Which types of cubic operator raise the lower bound

Example 1: the molecule CH₄N₂ (SMILES CN=N) with its N2–N3 bond stretched to 2.10 Å, in 3-21G

The molecule CH₄N₂ (SMILES CN=N, with its heavy atoms numbered from the left), with its N2–N3 bond stretched from 1.21 to 2.10 Å. Its nuclei are fixed at these points, in Å:
C 0.008 1.353 0
N2 0.661 0.08 0
N3 −0.405 −1.729 0
H4 −1.09 1.278 0
H5 0.35 1.9 0.879
H6 0.35 1.9 −0.879
H7 −1.453 −1.654 0
We keep 18 electrons in 32 localized RHF/3-21G orbitals, and freeze 6 core electrons. Filled in Hartree–Fock: 1 = σ(C–N2), 2 = σ(C–H4), 3 = σ(C–H5), 4 = σ(C–H6), 5 = sp(N2), 6 = σ(N2–N3), 7 = πz(N2–N3), 8 = sp(N3), 9 = σ(N3–H7). Empty: 10 = σ*(C–N2), 11 = σ*(C–H4), 12 = σ*(C–H5), 13 = σ*(C–H6), 14 = σ*(N2–N3), 15 = πz*(N2–N3), 16 = σ*(N3–H7). Outer (empty, and beyond the valence shells): 17–20 = s, px, py, pz on C; 21–24 = s, px, py, pz on N2; 25–28 = s, px, py, pz on N3; 29 = s on H4; 30 = s on H5; 31 = s on H6; 32 = s on H7.

H is the Hamiltonian in these orbitals, defined by its integrals rounded to doubles, and E₀ is its lowest singlet energy, in this finite basis and not the continuum. Energies are in millihartree, measured from the Hartree–Fock energy, rounded to −147.86076 hartree. Hartree–Fock means the solution that our iterations reach, which need not be the lowest. Bounds are proved, rounding errors included, and other numbers are only computed. The bounds are rounded outwards, and the windows between them come from the printed numbers, as do percentages. A solve can stop short of its optimum, usually by under 0.1 millihartree, so two solves of the same program can differ slightly.

A lower bound L comes from a semidefinite program that writes H − L as a sum of squares, plus terms that vanish at this electron number and spin. The P, Q and G conditions supply the squares O†O in which O is a sum of terms a_p a_q (P), of terms a†_p a†_q (Q), or of terms a†_p a_q and a constant (G). The T2′ condition supplies (C + u)†(C + u) + (C + v)(C + v)†, whose three-body parts cancel. Here C is a sum of cubic terms a†_p a_q a_r, and u and v are sums of single annihilators. We use the doublet part of T2′, in which C has spin ½ and is a sum of terms E_pq a_r, where E_pq = a†_p↑ a_q↑ + a†_p↓ a_q↓. The dual program minimizes the energy over one- and two-electron density matrices that give the vanishing terms a zero mean and no allowed square a negative one. No real state need have these relaxed density matrices. A square's mean is a quadratic form in its coefficients, so each condition says that this form's matrix has no negative eigenvalue. To write it, we normal-order the terms with respect to Hartree–Fock, and count distinct products of spin-orbital operators as orthonormal.

An upper bound comes from a trial state, for which we try two or more choices of orbitals and starting point, suggested by a rough solve with T2′, and keep the most promising. Apart from the bound, we compute the state's second-order perturbation correction, from a random sample of its terms if there are too many to sum.

A selected-CI trial state of about 1 million determinants in localized orbitals gives E₀ ≤ −519.4, and second-order perturbation theory would lower its energy by 8.2. P, Q and G give E₀ ≥ −640.7, so the window between the bounds is 121.3 wide.

The whole T2′ matrix has rows for 32³ = 32768 index triples pqr. It gives E₀ ≥ −534.8, a window of 15.4. We now build it up by type, with u and v ranging over all orbitals. We sort the orbitals into classes: π = 7 (filled π); Π = 15 (empty π); f = 1–6, 8, 9 (other filled); e = 10–14, 16–32 (other empty). A pattern such as e†πe stands for the terms a†_p a_q a_r with p in e, one of q and r in π and the other in e, and ∗ is any orbital. Each round tries adding each of several patterns, and keeps the one that gains most per new triple. We stop after 11 rounds, or sooner if we have 94% of the whole matrix's gain or fewer than three candidates.

Before trying a change, we find the lowest and the fifth-lowest eigenvalue of the enlarged T2′ matrix at the present relaxed density matrices, in thousandths. A negative eigenvalue is a violation, and any above −0.05 is shown as 0.

We consider the patterns with at most one ∗. A round's candidates are those that hold under 45% of all triples and would add something, counting as one any that would add the same triples. If that makes 20 or more, we cut them down to those that would add at least 10% to our triples, or at least 2% of all triples. If there are more than twelve candidates, we make a quick estimate of the lowest eigenvalue with each, and try the seven with the lowest ratio of that to (new triples)^0.6, and four others at random.

Round 1. We try 11 of the 64 candidates.
pattern | new triples | lowest eigenvalue | fifth
Π†ΠΠ | 1 | 0 | 0
f†Πf | 128 | −1.2 | 0
f†ff | 512 | −4.2 | −2.1
f†ee | 3872 | −15.1 | −3.9
f†e∗ | 7392 | −22.8 | −14.5
e†πΠ | 44 | −1.7 | 0
e†Πf | 352 | 0 | 0
e†Πe | 968 | 0 | 0
e†ff | 1408 | −11.3 | −3.9
∗†πΠ | 64 | −5.9 | 0
∗†ff | 2048 | −15.7 | −7.0
Gains (here and below, from the unrounded bounds), largest first: f†e∗ 20.7, ∗†ff 13.5, f†ee 8.4, e†ff 6.8, f†ff 0.10, ∗†πΠ 0.02, Π†ΠΠ 0.00, f†Πf 0.00, e†πΠ 0.00, e†Πf 0.00, e†Πe 0.00.
We add ∗†ff, which makes 2048 triples and gives E₀ ≥ −627.2, a window of 107.8.

Round 2, with ∗†ff. We try 11 of the 30 candidates.
pattern | new triples | lowest eigenvalue | fifth
π†fe | 352 | −10.9 | −1.2
π†f∗ | 384 | −11.2 | −3.3
π†e∗ | 924 | −12.4 | −2.5
Π†fe | 352 | −4.4 | −2.0
Π†f∗ | 384 | −21.4 | −3.3
f†πe | 352 | −0.7 | −0.1
e†πf | 352 | −6.3 | −1.5
e†πe | 968 | −1.9 | −0.9
e†π∗ | 1386 | −8.8 | −3.1
∗†πf | 512 | −24.1 | −4.4
∗†Πf | 512 | −10.2 | −3.9
Gains, largest first: ∗†πf 8.8, ∗†Πf 6.1, Π†f∗ 4.8, e†π∗ 4.8, π†f∗ 3.6, e†πf 3.0, π†e∗ 2.9, e†πe 0.76, π†fe 0.74, Π†fe 0.74, f†πe 0.24.
We add ∗†πf, which makes 2560 triples and gives E₀ ≥ −618.5, a window of 99.1.

Round 3, with ∗†ff and ∗†πf. We try 11 of the 28 candidates.
pattern | new triples | lowest eigenvalue | fifth
π†f∗ | 368 | −18.2 | −1.8
π†e∗ | 924 | −15.5 | −2.2
Π†e∗ | 924 | −6.8 | −3.7
f†Π∗ | 504 | −7.9 | −4.5
f†fe | 2816 | −16.4 | −6.7
e†Πf | 352 | −7.6 | −2.9
e†Πe | 968 | −3.2 | −1.2
e†Π∗ | 1386 | −14.5 | −4.8
∗†πe | 1408 | −15.1 | −3.5
∗†Πf | 512 | −20.2 | −6.9
∗†Πe | 1408 | −5.6 | −2.5
Gains, largest first: f†fe 12.4, ∗†Πf 10.8, e†Π∗ 8.9, e†Πf 6.8, ∗†πe 3.9, Π†e∗ 3.0, ∗†Πe 2.6, π†e∗ 2.3, f†Π∗ 1.9, π†f∗ 1.5, e†Πe 0.87.
We add ∗†Πf, which makes 3072 triples and gives E₀ ≥ −607.6, a window of 88.2.

Round 4, with ∗†ff, ∗†πf and ∗†Πf. We try 11 of the 22 candidates.
pattern | new triples | lowest eigenvalue | fifth
π†e∗ | 924 | −17.7 | −2.1
f†π∗ | 376 | −6.3 | −2.7
f†Π∗ | 376 | −6.6 | −3.4
f†ee | 3872 | −12.8 | −7.3
e†πe | 968 | −7.5 | −2.2
e†π∗ | 1034 | −16.8 | −3.7
e†Π∗ | 1034 | −16.2 | −2.8
e†fe | 7744 | −12.1 | −9.6
∗†πe | 1408 | −16.9 | −4.5
∗†Πe | 1408 | −5.0 | −3.8
∗†fe | 11264 | −21.2 | −13.3
Gains, largest first: ∗†fe 43.7, e†fe 31.3, f†ee 10.7, ∗†πe 4.5, ∗†Πe 4.2, e†π∗ 3.5, e†Π∗ 3.1, e†πe 2.4, π†e∗ 2.1, f†Π∗ 1.5, f†π∗ 1.2.
We add e†fe, which makes 10816 triples and gives E₀ ≥ −576.4, a window of 57.0.

Round 5, with ∗†ff, ∗†πf, ∗†Πf and e†fe. We try 11 of the 13 candidates.
pattern | new triples | lowest eigenvalue | fifth
π†e∗ | 924 | −12.5 | −2.2
Π†e∗ | 924 | −14.3 | −2.6
f†fe | 2816 | −15.9 | −4.9
f†ee | 3872 | −8.2 | −4.8
f†e∗ | 7392 | −16.8 | −9.7
e†πe | 968 | −12.2 | −1.7
e†π∗ | 1034 | −14.8 | −2.4
e†Πe | 968 | −5.7 | −1.7
e†Π∗ | 1034 | −14.7 | −3.0
∗†πe | 1408 | −14.2 | −4.9
∗†fe | 3520 | −16.4 | −7.1
Gains, largest first: f†e∗ 20.5, ∗†fe 12.5, f†fe 10.1, f†ee 9.6, ∗†πe 6.1, Π†e∗ 4.2, e†π∗ 4.2, e†Π∗ 3.7, π†e∗ 3.3, e†πe 3.0, e†Πe 2.8.
We add Π†e∗, which makes 11740 triples and gives E₀ ≥ −572.2, a window of 52.8.

Round 6, with ∗†ff, ∗†πf, ∗†Πf, e†fe and Π†e∗.
pattern | new triples | lowest eigenvalue | fifth
π†e∗ | 924 | −13.0 | −2.8
f†fe | 2816 | −12.2 | −4.4
f†ee | 3872 | −8.1 | −5.3
f†e∗ | 7392 | −14.3 | −9.3
e†πe | 968 | −5.3 | −1.6
e†π∗ | 1034 | −18.4 | −2.4
e†Πe | 968 | −3.3 | −1.3
e†Π∗ | 1034 | −18.0 | −2.6
e†ee | 10648 | −9.3 | −3.4
∗†πe | 1364 | −12.7 | −2.9
∗†Πe | 1364 | −6.3 | −2.7
∗†fe | 3168 | −12.3 | −5.1
Gains, largest first: f†e∗ 19.9, ∗†fe 10.8, f†fe 9.7, f†ee 9.6, e†ee 9.3, e†π∗ 4.3, ∗†πe 4.3, ∗†Πe 4.3, e†Π∗ 3.2, e†πe 3.0, π†e∗ 2.8, e†Πe 2.3.
We add e†π∗, which makes 12774 triples and gives E₀ ≥ −567.8, a window of 48.4.

Round 7, with ∗†ff, ∗†πf, ∗†Πf, e†fe, Π†e∗ and e†π∗.
pattern | new triples | lowest eigenvalue | fifth
π†e∗ | 924 | −9.1 | −2.2
f†fe | 2816 | −11.5 | −4.2
f†ee | 3872 | −7.6 | −4.6
f†e∗ | 7392 | −13.7 | −9.0
e†Πe | 968 | −3.9 | −1.6
e†Π∗ | 990 | −4.2 | −2.2
e†ee | 10648 | −9.5 | −3.4
∗†Πe | 1364 | −10.0 | −2.9
∗†fe | 3168 | −11.6 | −4.3
Gains, largest first: f†e∗ 19.4, ∗†fe 10.2, f†fe 9.5, f†ee 9.2, e†ee 8.8, ∗†Πe 5.9, e†Π∗ 4.2, e†Πe 3.8, π†e∗ 2.2.
We add ∗†Πe, which makes 14138 triples and gives E₀ ≥ −561.9, a window of 42.5.

Round 8, with ∗†ff, ∗†πf, ∗†Πf, e†fe, Π†e∗, e†π∗ and ∗†Πe.
pattern | new triples | lowest eigenvalue | fifth
π†e∗ | 880 | −3.1 | −0.8
f†fe | 2816 | −11.4 | −4.0
f†ee | 3872 | −9.7 | −5.6
f†e∗ | 7040 | −15.5 | −8.3
e†ee | 10648 | −9.6 | −3.3
∗†fe | 3168 | −11.5 | −4.1
Gains, largest first: f†e∗ 18.2, f†ee 10.1, ∗†fe 9.9, f†fe 9.3, e†ee 7.5, π†e∗ 1.5.
We add f†fe, which makes 16954 triples and gives E₀ ≥ −552.7, a window of 33.3.

Round 9, with ∗†ff, ∗†πf, ∗†Πf, e†fe, Π†e∗, e†π∗, ∗†Πe and f†fe.
pattern | new triples | lowest eigenvalue | fifth
π†e∗ | 880 | −2.7 | −0.4
f†ee | 3872 | −4.5 | −2.0
f†e∗ | 4224 | −5.0 | −2.7
e†ee | 10648 | −3.7 | −1.6
Gains, largest first: f†e∗ 8.9, f†ee 7.9, e†ee 5.6, π†e∗ 1.5.
We add f†e∗, which makes 21178 triples and gives E₀ ≥ −543.7, a window of 24.3.

So 65% of the triples gain 97.0 of the possible 105.9, or 92%.

Example 2: protonated hydrogen cyanide with its N–H4 bond stretched to 1.15 Å, in 6-31G

The definitions and methods carry over from above, with every symbol now referring to this example.

Protonated hydrogen cyanide (CH₂N⁺, SMILES C#[NH+]), with its N–H4 bond stretched from 1.02 to 1.15 Å. Its nuclei are fixed at these points, in Å:
C 0 0 0.609
N 0 0 −0.524
H3 0 0 1.684
H4 0 0 −1.674
We keep 10 electrons in 20 localized RHF/6-31G orbitals, and freeze 4 core electrons. Filled in Hartree–Fock: 1 = σ(C–N), 2 = πx(C–N), 3 = πy(C–N), 4 = σ(C–H3), 5 = σ(N–H4). Empty: 6 = σ*(C–N), 7 = πx*(C–N), 8 = πy*(C–N), 9 = σ*(C–H3), 10 = σ*(N–H4). Outer (empty, and beyond the valence shells): 11–14 = s, px, py, pz on C; 15–18 = s, px, py, pz on N; 19 = s on H3; 20 = s on H4.

Energies are in millihartree, measured from the Hartree–Fock energy, rounded to −93.10226 hartree.

A selected-CI trial state of about 1 million determinants in localized orbitals gives E₀ ≤ −224.6, and second-order perturbation theory would lower its energy by 0.03. P, Q and G give E₀ ≥ −268.0, so the window between the bounds is 43.4 wide.

The whole T2′ matrix has rows for 20³ = 8000 index triples pqr. It gives E₀ ≥ −226.2, a window of 1.6. We now build it up by type, with u and v ranging over all orbitals. We sort the orbitals into classes: c = 2, 3, 7, 8 (most correlated, with an occupation in the trial state more than 0.06 from Hartree–Fock's); f = 1, 4, 5 (other filled); e = 6, 9–20 (other empty). A pattern such as e†ce stands for the terms a†_p a_q a_r with p in e, one of q and r in c and the other in e, and ∗ is any orbital.

We consider the patterns with at most one ∗.

Round 1. We try 11 of the 32 candidates.
pattern | new triples | lowest eigenvalue | fifth
c†cc | 64 | −4.0 | −3.3
c†cf | 96 | −5.2 | 0
c†c∗ | 576 | −9.3 | −5.5
c†f∗ | 444 | −5.5 | −3.1
c†ee | 676 | 0 | 0
f†ff | 27 | −2.3 | 0
f†fe | 234 | −4.3 | −2.3
f†e∗ | 1053 | −4.5 | −2.5
e†c∗ | 1872 | −1.4 | −1.2
∗†cc | 320 | −5.2 | −4.1
∗†fe | 1560 | −5.0 | −3.4
Gains (here and below, from the unrounded bounds), largest first: ∗†fe 2.7, c†c∗ 1.9, f†e∗ 1.1, e†c∗ 1.1, f†fe 0.97, ∗†cc 0.96, c†f∗ 0.62, c†cc 0.34, c†cf 0.21, f†ff 0.04, c†ee 0.00.
We add c†cc, which makes 64 triples and gives E₀ ≥ −267.7, a window of 43.1.

Round 2, with c†cc. We try 11 of the 31 candidates.
pattern | new triples | lowest eigenvalue | fifth
c†cf | 96 | −4.2 | 0
c†ff | 36 | −6.5 | 0
c†fe | 312 | −3.6 | −1.9
f†cf | 72 | −3.4 | −1.6
f†c∗ | 432 | −10.2 | −4.3
f†ff | 27 | −2.6 | 0
e†cc | 208 | −1.0 | −0.3
e†c∗ | 1872 | −11.7 | −2.3
∗†cf | 480 | −12.4 | −4.9
∗†ff | 180 | −6.9 | −2.8
∗†ee | 3380 | −3.4 | −1.6
Gains, largest first: e†c∗ 6.9, ∗†cf 3.7, f†c∗ 2.6, ∗†ff 1.7, c†ff 1.3, ∗†ee 0.82, c†fe 0.73, f†cf 0.32, c†cf 0.11, e†cc 0.08, f†ff 0.05.
We add c†ff, which makes 100 triples and gives E₀ ≥ −266.3, a window of 41.7.

Round 3, with c†cc and c†ff. We try 11 of the 30 candidates.
pattern | new triples | lowest eigenvalue | fifth
c†cf | 96 | −4.4 | 0
c†c∗ | 512 | −8.2 | −4.8
c†ee | 676 | −1.4 | 0
f†cf | 72 | −3.7 | −2.2
f†c∗ | 432 | −10.3 | −4.9
f†ff | 27 | −2.6 | 0
f†fe | 234 | −4.0 | −2.0
e†cf | 312 | −8.0 | −0.1
e†ff | 117 | −0.6 | 0
e†fe | 1014 | −2.3 | −0.8
∗†cf | 480 | −13.1 | −5.0
Gains, largest first: ∗†cf 5.6, e†cf 4.4, f†c∗ 2.9, c†c∗ 1.8, e†fe 1.1, f†fe 1.0, f†cf 0.62, c†ee 0.41, e†ff 0.25, c†cf 0.16, f†ff 0.05.
We add e†cf, which makes 412 triples and gives E₀ ≥ −262.0, a window of 37.4.

Round 4, with c†cc, c†ff and e†cf. We try 11 of the 28 candidates.
pattern | new triples | lowest eigenvalue | fifth
c†cf | 96 | −1.9 | 0
c†ce | 416 | −0.7 | −0.1
c†c∗ | 512 | −5.2 | −2.7
c†fe | 312 | −2.7 | −2.2
c†f∗ | 408 | −2.7 | −2.5
f†cf | 72 | −5.4 | −2.4
f†ce | 312 | −0.4 | −0.1
f†c∗ | 432 | −6.8 | −5.0
f†f∗ | 333 | −5.5 | −2.9
∗†cf | 168 | −5.4 | −2.4
∗†ff | 144 | −2.5 | −0.4
Gains, largest first: f†c∗ 2.1, f†f∗ 1.9, c†f∗ 1.4, c†c∗ 1.3, c†fe 1.3, ∗†cf 1.2, ∗†ff 1.2, f†cf 1.1, c†ce 0.41, f†ce 0.25, c†cf 0.02.
We add f†cf, which makes 484 triples and gives E₀ ≥ −260.9, a window of 36.3.

Round 5, with c†cc, c†ff, e†cf and f†cf. We try 11 of the 25 candidates.
pattern | new triples | lowest eigenvalue | fifth
c†c∗ | 512 | −3.8 | −0.8
c†fe | 312 | −3.0 | −2.3
c†ee | 676 | −1.6 | 0
f†fe | 234 | −2.6 | −1.3
f†f∗ | 261 | −3.4 | −1.7
f†e∗ | 1053 | −3.6 | −2.9
e†cc | 208 | −3.1 | −0.4
e†ff | 117 | −1.1 | −0.3
e†f∗ | 1131 | −2.5 | −2.0
∗†cc | 256 | −3.1 | −1.1
∗†ff | 144 | −1.7 | −0.4
Gains, largest first: e†f∗ 3.2, e†cc 2.8, ∗†cc 2.8, f†e∗ 2.1, c†fe 1.8, c†c∗ 1.1, ∗†ff 1.0, e†ff 0.88, f†f∗ 0.77, f†fe 0.63, c†ee 0.23.
We add e†cc, which makes 692 triples and gives E₀ ≥ −258.1, a window of 33.5.

Round 6, with c†cc, c†ff, e†cf, f†cf and e†cc. We try 11 of the 22 candidates.
pattern | new triples | lowest eigenvalue | fifth
c†cf | 96 | −4.5 | 0
c†c∗ | 512 | −6.8 | −1.6
c†fe | 312 | −3.1 | −2.3
c†f∗ | 408 | −4.9 | −2.7
f†ce | 312 | −2.0 | −1.5
f†fe | 234 | −3.9 | −1.3
f†f∗ | 261 | −4.0 | −1.7
e†f∗ | 1131 | −3.1 | −2.1
e†ee | 2197 | −1.9 | −1.1
∗†ff | 144 | −2.1 | −0.7
∗†fe | 1560 | −4.7 | −3.3
Gains, largest first: ∗†fe 7.4, e†f∗ 5.4, c†f∗ 3.5, c†c∗ 2.9, f†f∗ 2.3, e†ee 2.3, ∗†ff 2.2, c†fe 2.0, f†fe 2.0, c†cf 1.6, f†ce 0.88.
We add c†cf, which makes 788 triples and gives E₀ ≥ −256.5, a window of 31.9.

Round 7, with c†cc, c†ff, e†cf, f†cf, e†cc and c†cf. We try 11 of the 19 candidates.
pattern | new triples | lowest eigenvalue | fifth
c†fe | 312 | −2.6 | −1.9
f†c∗ | 360 | −1.8 | −1.3
f†fe | 234 | −5.3 | −2.0
f†f∗ | 261 | −5.4 | −2.4
f†e∗ | 1053 | −5.4 | −2.6
e†ce | 1352 | −3.7 | −2.4
e†ff | 117 | −7.3 | −0.9
e†f∗ | 1131 | −7.6 | −2.7
e†ee | 2197 | −5.3 | −1.2
∗†ce | 2080 | −4.7 | −3.5
∗†ff | 144 | −7.4 | −1.3
Gains, largest first: e†f∗ 15.1, ∗†ff 11.9, e†ff 11.6, ∗†ce 8.7, e†ee 6.9, f†e∗ 6.2, f†f∗ 5.3, f†fe 5.2, e†ce 5.2, c†fe 2.0, f†c∗ 0.93.
We add e†ff, which makes 905 triples and gives E₀ ≥ −245.0, a window of 20.4.

Round 8, with c†cc, c†ff, e†cf, f†cf, e†cc, c†cf and e†ff. We try 11 of the 18 candidates.
pattern | new triples | lowest eigenvalue | fifth
c†fe | 312 | −3.4 | −1.8
f†cc | 48 | −1.0 | 0
f†ce | 312 | −1.5 | −1.0
f†c∗ | 360 | −1.5 | −1.0
f†ff | 27 | −1.4 | −0.2
f†fe | 234 | −4.3 | −2.5
f†f∗ | 261 | −4.7 | −3.3
f†e∗ | 1053 | −4.4 | −2.9
e†ce | 1352 | −3.5 | −1.9
∗†fe | 1560 | −5.0 | −3.9
∗†ee | 3380 | −3.1 | −0.9
Gains, largest first: ∗†fe 6.8, e†ce 4.3, f†e∗ 3.0, ∗†ee 2.9, f†f∗ 2.6, f†fe 2.4, c†fe 1.5, f†c∗ 0.98, f†ce 0.59, f†cc 0.35, f†ff 0.29.
We add f†ff, which makes 932 triples and gives E₀ ≥ −244.7, a window of 20.1.

Round 9, with c†cc, c†ff, e†cf, f†cf, e†cc, c†cf, e†ff and f†ff. We try 11 of the 16 candidates.
pattern | new triples | lowest eigenvalue | fifth
c†ce | 416 | −3.3 | −1.0
c†fe | 312 | −3.0 | −1.4
c†ee | 676 | −0.7 | −0.1
c†e∗ | 1404 | −4.7 | −3.3
f†cc | 48 | −1.3 | −0.2
f†ce | 312 | −1.4 | −0.9
f†fe | 234 | −4.2 | −2.5
f†ee | 507 | −2.8 | −0.7
f†e∗ | 1053 | −4.4 | −3.2
e†fe | 1014 | −4.2 | −2.3
e†ee | 2197 | −2.8 | −0.8
Gains, largest first: c†e∗ 6.2, e†fe 4.2, c†ce 3.1, f†e∗ 2.9, e†ee 2.5, f†fe 2.3, c†fe 1.5, f†ce 0.56, f†ee 0.48, f†cc 0.41, c†ee 0.35.
We add f†fe, which makes 1166 triples and gives E₀ ≥ −242.4, a window of 17.8.

Round 10, with c†cc, c†ff, e†cf, f†cf, e†cc, c†cf, e†ff, f†ff and f†fe. We try 11 of the 15 candidates.
pattern | new triples | lowest eigenvalue | fifth
c†ce | 416 | −2.1 | −0.9
c†fe | 312 | −2.2 | −1.1
c†e∗ | 1404 | −3.3 | −2.7
f†cc | 48 | −1.6 | −0.5
f†ce | 312 | −0.6 | −0.1
f†c∗ | 360 | −1.7 | −0.6
f†ee | 507 | −0.8 | −0.1
e†ce | 1352 | −3.0 | −1.5
∗†ce | 2080 | −3.8 | −3.1
∗†fe | 1326 | −3.1 | −2.4
∗†ee | 3380 | −2.6 | −1.6
Gains, largest first: ∗†ce 7.7, c†e∗ 5.4, ∗†fe 4.8, e†ce 3.8, ∗†ee 3.5, c†ce 2.5, c†fe 1.4, f†c∗ 0.91, f†cc 0.50, f†ce 0.35, f†ee 0.18.
We add f†cc, which makes 1214 triples and gives E₀ ≥ −241.9, a window of 17.3.

Round 11, with c†cc, c†ff, e†cf, f†cf, e†cc, c†cf, e†ff, f†ff, f†fe and f†cc. We try 11 of the 13 candidates.
pattern | new triples | lowest eigenvalue | fifth
c†ce | 416 | −2.4 | −0.8
c†fe | 312 | −1.4 | −0.4
c†ee | 676 | −0.2 | −0.1
c†e∗ | 1404 | −3.6 | −1.6
f†ce | 312 | −0.7 | −0.2
f†ee | 507 | −1.7 | −0.4
f†e∗ | 819 | −2.5 | −0.7
e†ce | 1352 | −3.0 | −1.8
e†fe | 1014 | −2.8 | −1.8
∗†ce | 2080 | −4.5 | −3.4
∗†fe | 1326 | −3.0 | −1.9
Gains, largest first: ∗†ce 8.7, c†e∗ 5.5, ∗†fe 5.4, e†ce 4.2, e†fe 4.2, c†ce 2.6, c†fe 1.3, f†e∗ 0.96, f†ce 0.41, f†ee 0.36, c†ee 0.29.
We add c†ce, which makes 1630 triples and gives E₀ ≥ −239.3, a window of 14.7.

So 20% of the triples gain 28.7 of the possible 41.8, or 69%.